Charge transfer with three strictly correlated electrons on 11 sites of a simple cubic lattice

A finite lattice model has three electrons, at most one per site. The sites are A (0,0,0), B (1,0,0), C (0,1,0), D (1,1,0), E (4,0,0), F (5,0,0), G (6,0,0), H (4,1,0), J (6,1,0), K (6,0,1), L (4,1,1). The Coulomb pair energy 100/r is rounded to w = 100, 71, 58, 50, 45, 41, 33, 32, 30, 25, 24, 24, 20, 20, 19, 17, 16, 16 at squared distances r² = 1, 2, 3, 4, 5, 6, 9, 10, 11, 16, 17, 18, 25, 26, 27, 36, 37, 38. For 0 ≤ x ≤ 0.4 the mean occupations are ρ = A x, B 0.1, C 0.1, D x, E 0.3, F 0.3, G 0.3, H 0.7 − x, J 0.3, K 0.5, L 0.4 − x. A plan is a mixture of configurations (lists of occupied sites) with these means, and V(x) is the least mean repulsion of any plan.

The pair energies are
    B   C   D  E   F   G   H   J   K   L
A 100 100  71 25  20  17  24  16  16  24
B      71 100 33  25  20  32  20  20  30
C         100 24  20  16  25  17  16  24
D             32  24  20  33  20  19  32
E                100  50 100  45  45  71
F                    100  71  71  71  58
G                         45 100 100  41
H                             50  41 100
J                                 71  45
K                                     45

Lower bounds. For a potential u on the sites, let c be the least of repulsion minus summed u over the 165 configurations. Averaging over a plan gives V(x) ≥ c + Σ u_i ρ_i(x), a line of slope u_A + u_D − u_H − u_L. Each u below is optimal at the stated x, and a configuration that attains c is in brackets.
1. At x = 0, u = (0, 12, 1, 12, 89, 102, 82, 113, 81, 78, 101) has c = 81 − 191 = −110 (AHK) and Σuρ = 266 − 202x, so V ≥ 156 − 202x.
2. At x = 0.4, u = (0, 11, 0, 11, 62, 80, 80, 58, 76, 75, 52) has c = 86 − 138 = −52 (AEJ) and Σuρ = 189.4 − 99x, so V ≥ 137.4 − 99x.
3. Lines 1 and 2 cross at x ≈ 0.18, where u = (0, 11, 0, 12, 86, 102, 81, 83, 77, 76, 73) has c = 86 − 164 = −78 (AGH) and Σuρ = 230.2 − 144x, so V ≥ 152.2 − 144x.
4. Lines 1 and 3 cross at x ≈ 0.07, where u = (0, 12, 1, 12, 89, 102, 82, 90, 81, 78, 78) has c = 81 − 168 = −87 (AHK) and Σuρ = 240.7 − 156x, so V ≥ 153.7 − 156x.
5. Lines 2 and 3 cross at x ≈ 0.33, where u = (0, 11, 0, 11, 80, 98, 80, 76, 76, 75, 70) has c = 86 − 156 = −70 (AEJ) and Σuρ = 220 − 135x, so V ≥ 150 − 135x.
6. Lines 3 and 4 cross at x ≈ 0.13, where u = (0, 12, 1, 12, 89, 102, 80, 88, 79, 76, 76) has c = 81 − 164 = −83 (AHK) and Σuρ = 236.3 − 152x, so V ≥ 153.3 − 152x.
7. Lines 3 and 5 cross at x ≈ 0.24, where u = (0, 11, 0, 11, 84, 102, 80, 80, 76, 75, 70) has c = 86 − 160 = −74 (AEJ) and Σuρ = 225.2 − 139x, so V ≥ 151.2 − 139x.
8. Lines 3 and 6 cross at x ≈ 0.14, where u = (0, 12, 1, 12, 87, 102, 80, 84, 77, 76, 74) has c = 81 − 160 = −79 (AHK) and Σuρ = 231.5 − 146x, so V ≥ 152.5 − 146x.

Upper bounds. At both ends, and wherever the highest line changes, a plan attains it:
x = 0: 0.3 FHK + 0.2 EJL + 0.1 BGH + 0.1 CHK + 0.1 EGL + 0.1 GHL + 0.1 HJK costs 0.3·183 + 0.2·161 + 0.1·97 + 0.1·82 + 0.1·162 + 0.1·186 + 0.1·162 = 156.
Lines 1 and 4, x = 2.3/46 = 0.05: 0.25 FHK + 0.15 EGL + 0.15 EJL + 0.1 BGH + 0.1 HJK + 0.05 AHK + 0.05 CGH + 0.05 CHK + 0.05 DHK + 0.05 FJL costs 0.25·183 + 0.15·162 + 0.15·161 + 0.1·97 + 0.1·162 + 0.05·81 + 0.05·86 + 0.05·82 + 0.05·93 + 0.05·174 = 145.9.
Lines 4 and 6, x = 0.4/4 = 0.1: 0.2 FHK + 0.1 AHK + 0.1 BGH + 0.1 CGH + 0.1 DHK + 0.1 EGL + 0.1 EJK + 0.1 EJL + 0.1 FJL costs 0.2·183 + 0.1·81 + 0.1·97 + 0.1·86 + 0.1·93 + 0.1·162 + 0.1·161 + 0.1·161 + 0.1·174 = 138.1.
Lines 6 and 8, x = 0.8/6 = 2/15: 1/6 FHK + 2/15 AHK + 2/15 EGL + 2/15 FJL + 0.1 BGH + 0.1 DHK + 0.1 EJK + 1/15 CGH + 1/30 CEJ + 1/30 DEJ costs (1/6)·183 + (2/15)·81 + (2/15)·162 + (2/15)·174 + 0.1·97 + 0.1·93 + 0.1·161 + (1/15)·86 + (1/30)·86 + (1/30)·97 = 3991/30.
Lines 8 and 3, x = 0.3/2 = 0.15: 0.15 AHK + 0.15 FHK + 0.15 FJL + 0.1 BGH + 0.1 CGH + 0.1 EGL + 0.1 EJK + 0.05 DEJ + 0.05 DEK + 0.05 DHK costs 0.15·81 + 0.15·183 + 0.15·174 + 0.1·97 + 0.1·86 + 0.1·162 + 0.1·161 + 0.05·97 + 0.05·96 + 0.05·93 = 130.6.
Lines 3 and 7, x = 1/5 = 0.2: 0.2 DEK + 0.2 FJL + 0.1 AGH + 0.1 AHK + 0.1 BGH + 0.1 CGH + 0.1 EJK + 0.1 FHK costs 0.2·96 + 0.2·174 + 0.1·86 + 0.1·81 + 0.1·97 + 0.1·86 + 0.1·161 + 0.1·183 = 123.4.
Lines 7 and 5, x = 1.2/4 = 0.3: 0.2 AGH + 0.2 DFK + 0.1 AHK + 0.1 BGH + 0.1 CEK + 0.1 DEJ + 0.1 EJK + 0.1 FJL costs 0.2·86 + 0.2·114 + 0.1·81 + 0.1·97 + 0.1·85 + 0.1·97 + 0.1·161 + 0.1·174 = 109.5.
Lines 5 and 2, x = 12.6/36 = 0.35: 0.3 DFK + 0.15 AEJ + 0.1 AGH + 0.1 AHK + 0.1 CGH + 0.1 EJK + 0.05 BGH + 0.05 BGL + 0.05 DEJ costs 0.3·114 + 0.15·86 + 0.1·86 + 0.1·81 + 0.1·86 + 0.1·161 + 0.05·97 + 0.05·91 + 0.05·97 = 102.75.
x = 0.4: 0.3 DFK + 0.2 AEJ + 0.2 AGH + 0.1 BGH + 0.1 CEK + 0.1 DJK costs 0.3·114 + 0.2·86 + 0.2·86 + 0.1·97 + 0.1·85 + 0.1·110 = 97.8.
Mixing neighbouring plans attains it in between, so V is exact throughout. Its greatest sag below its end-to-end chord is 3.58, and relative to that the largest gap was 186% with 2 lines, 21% with 3 or 4, 6.2% with 5 or 6 and 0.70% with 7.

At a kink two potentials are optimal, so their difference stops a combination of counts n from fluctuating:
x | slope | in every optimal plan
0.05 | −202 → −156 | n(HL) = 1
0.1 | −156 → −152 | n(GHJKL) = 2
2/15 | −152 → −146 | 2n(H) + n(EJL) = 2
0.15 | −146 → −144 | 2n(G) + n(ADFJK) = 2
0.2 | −144 → −139 | n(ABCF) − n(E) − 2n(HL) = −1, and also n(EHL) = 1
0.3 | −139 → −135 | n(EFH) = 1
0.35 | −135 → −99 | n(EFHL) = 1
For any bias b between −202 and −156, V(x) − bx is least at x = 0.05.